The lowest D° level of three bosons on a centre of charge 18, by projecting the repulsion

Three identical spinless bosons of unit mass and charge −1 move around a fixed charge Z = 18. In the continuum and in atomic units, H = Σᵢ(pᵢ²/2 − 18/rᵢ) + Σᵢ<ⱼ 1/rᵢⱼ. The sector D° has L = 2 and odd parity, with multiplets at E₁ ≤ E₂ ≤ …. Enclose E₁.

Bounds and ranges are rounded outwards (lower ends down, upper ends up), with the blocks' levels rounded down. The shares kept and each step's gap come from the printed numbers.

Without repulsion the orbitals lie at −162/n², and D° begins with 1s2p3d at −220.5; 1s2p4d at −212.625. So E₁ ≥ −220.5. As Z → ∞ the lowest level becomes 1s2p3d. The hydrogenic Slater integrals of 1s2p3d, in units of Z, are F⁰ = 59/243, G¹ = 112/2187 for 1s2p; F⁰ = 1819/16384, G² = 81/65536 for 1s3d; F⁰ = 207677/1953125, F² = 14502/390625, G¹ = 0.03737, G³ = 0.02180 for 2p3d.

For a projector P on pair functions, Cauchy–Schwarz gives 1/r₁₂ ≥ P(P r₁₂ P)⁻¹P (Bazley). With a single function this replaces ⟨1/r₁₂⟩ by 1/⟨r₁₂⟩. At Z = 18 the three pairs of 1s2p3d D° are:
pair | number | ⟨1/r₁₂⟩ | ⟨r₁₂⟩ | share kept
1s2p P° | 1 | F⁰ + G¹/3 = 4.678 | 0.2838 | 75%
1s3d D | 1 | F⁰ + G²/5 = 2.003 | 0.5894 | 85%
2p3d D° | 1 | F⁰ − F²/5 − G¹/5 + 3G³/35 = 1.679 | 0.6751 | 88%
Summed over pairs, that keeps 6.70 of a repulsion of 8.36.

Let P cover all pairs from 1s, 2p, 3d, so that a boson outside this set feels no repulsion. Lower all omitted orbitals of each l to the first of them, written for instance ≥4d (Fox). This comparison Hamiltonian splits into blocks. The inner block, with all three in the set, has two states, starting at −213.786. The others have infinitely degenerate levels. Here are the lowest few, one for each symmetry of the core, which is named by its largest component:
1s2p P° + ≥4d: −198.968 − 162/16 ≥ −209.093
1s3d D + ≥3p: −178.300 − 162/9 ≥ −196.300
1s + ≥3p, ≥4d: −162.000 − 162/9 − 162/16 ≥ −190.125
No such block undercuts −213.786, so E₁ ≥ −213.786.

Next we add hydrogenic shells or compact orbitals r^(l+j) exp(−14.4r), j = 0, 1, …, whose one-boson levels are also replaced by lower bounds. Compact (1,1) means one s and one p in all. At each step E₁ lies above the lesser of the two block columns, and below full CI in the same orbitals, all verified in interval arithmetic. Gaps are relative to 8.029, the best CI energy's rise above −220.5, and times leave out the integrals and the other moves.
step | added | states | inner block's lowest level | lowest other block | CI | gap | seconds | other moves tried, and their gaps
1 | 1s, 2p, 3d | 2 | −213.786 | P° + ≥4d at −209.093 | −212.140 | 21% | 0.03 | –
2 | compact (1,1) | 8 | −213.166 | P° + ≥4d at −208.463 | −212.263 | 11% | 0.01 | 3p, 4d: 14%
3 | compact (2,2,1) | 41 | −212.821 | P° + ≥4d at −208.269 | −212.344 | 5.9% | 0.01 | 3p, 4d: 7.6%
4 | compact (3,3,2,1) | 166 | −212.663 | P° + ≥4d at −208.215 | −212.396 | 3.3% | 0.04 | 3p, 4d: 3.8%; 4f: 5.8%
5 | compact (5,4,3,2) | 461 | −212.591 | P° + ≥4d at −208.188 | −212.432 | 2.0% | 0.07 | 3p, 4d: 2.1%; 4f: 3.2%
6 | compact (7,6,5,4,3) | 2483 | −212.533 | P° + ≥4d at −208.158 | −212.463 | 0.87% | 0.2 | 3p, 4d: 1.4%; 4f: 1.9%
7 | 3p, 4d | 3216 | −212.530 | P° + ≥5d at −204.513 | −212.471 | 0.73% | 0.2 | 4f: 0.86%
8 | 4p, 5d | 4082 | −212.530 | P° + ≥6d at −202.533 | −212.471 | 0.73% | 0.3 | 4f: 0.73%
Thus −212.530 ≤ E₁ ≤ −212.471, from step 8.

These diagnostics are uncertified, and use unrounded values. The last CI state's repulsion of 7.70 comes mainly from the pair symmetries below. The fourth column is the share that the projection misses in each step's own CI state. The last is how far the lowest inner level, whichever state that then is, falls if this symmetry's repulsion is dropped.
symmetry | pairs | repulsion | missed at steps 1–8 | fall
P° | 1.00 | 4.34 | 24%, 6.7%, 3.7%, 2.5%, 1.9%, 1.2%, 1.2%, 1.2% | 4.44
D | 1.00 | 1.82 | 15%, 15%, 3.7%, 1.0%, 0.41%, 0.096%, 0.085%, 0.084% | 1.88
D° | 1.00 | 1.53 | 12%, 11%, 5.7%, 2.1%, 0.80%, 0.11%, 0.096%, 0.096% | 1.56
In all 0.056 is missed, 95% of it in P° pairs, against a last gap of 0.059. Traces aside, the CI state (in brackets, the inner block's) has 1.000 (1.000) s, 1.000 (1.000) p and 1.000 (1.000) d bosons, and in unscreened orbitals it includes 97.8% (97.9%) 1s2p3d, 1.3% (1.3%) 1s2p4d and 0.43% (0.41%) 1s3p3d.

A core with L = 0 and even parity can't couple with a free boson to D°. The D° continuum starts at the lowest P° level of two bosons, which a separate calculation puts in [−197.979, −197.977]. So E₁ is bound by 14.492 to 14.553. With the inner block's next level in place of its lowest, the lower bound on E₂ first clears −212.471 at step 1, with −209.093, and reaches −206.143 at step 8, which proves E₂ − E₁ ≥ 6.328.

Beyond first order, Δ = E₁ + (49/72)Z² − 0.46444Z lies in [−0.390, −0.330]. Projection and CI at other charges give:
Z = 6 (1s, 2p–3p, 3d–5d, 4f + 25 compact): E₁ in [−22.054, −22.042], Δ in [−0.341, −0.328]
Z = 10 (1s, 2p–4p, 3d–5d + 25 compact): E₁ in [−63.768, −63.741], Δ in [−0.357, −0.329]